Slicing a valley into transverse oscillators

A particle in two dimensions has H = −∇² + V with V = (x² + 1/2)²(y − x²)² (ħ²/2m = 1). E₀ is its lowest energy. Bound E₀ from below by solving for y at fixed x, and from above by a trial state.

Bounds are rounded outwards (lower ones down, upper ones up). Gaps and percentages come from the rounded numbers as printed.

At fixed x the y oscillator has energy at least x² + 1/2. So E₀ is at least the lowest level of a particle on the line, for which now V = x² + 1/2. That confines, though the valley's floor is flat. Its ground state is even, so work on x > 0. For real W(x), integrating ‖ψ′ + Wψ‖² by parts gives H = A†A + U, with A = d/dx + W and U = V + W′ − W² (W(0) = 0 leaves no boundary term). As A†A ≥ 0, E₀ ≥ inf U, and a number lies under U if the difference can be written with no negative term.

With W = ax, U = (1 − a²)x² + a + 1/2, and inf U is largest near a = 1.00. For W = x,
  W′ = 1 and W² = x²
  U = 3/2
so E₀ ≥ 3/2 = 1.5.

Upper bound, in the plane. Under ψ², let x and y − κx² be independent Gaussians with variances α and β, and means 0. The Gaussian has ⟨H⟩ = 1/(4α) + 1/(4β) + ακ²/β + β(3α² + α + 1/4) + (1 − κ)²(105α⁴ + 15α³ + 3α²/4), and α = 1/4, β = 3/4 and κ = 3/4 give E₀ ≤ 1 + 1/3 + 3/16 + 33/64 + 177/4096 = 25555/12288 < 2.08.

So 1.50 ≤ E₀ ≤ 2.08, a gap of 30% of the zero-point energy. Numerically (uncertified) E₀ ≈ 1.913. On the same scale the lower bound misses it by 22%, and the upper by 8.7%. The problem on the line has its level near 1.500, so slicing causes 100% of the best lower bound's miss.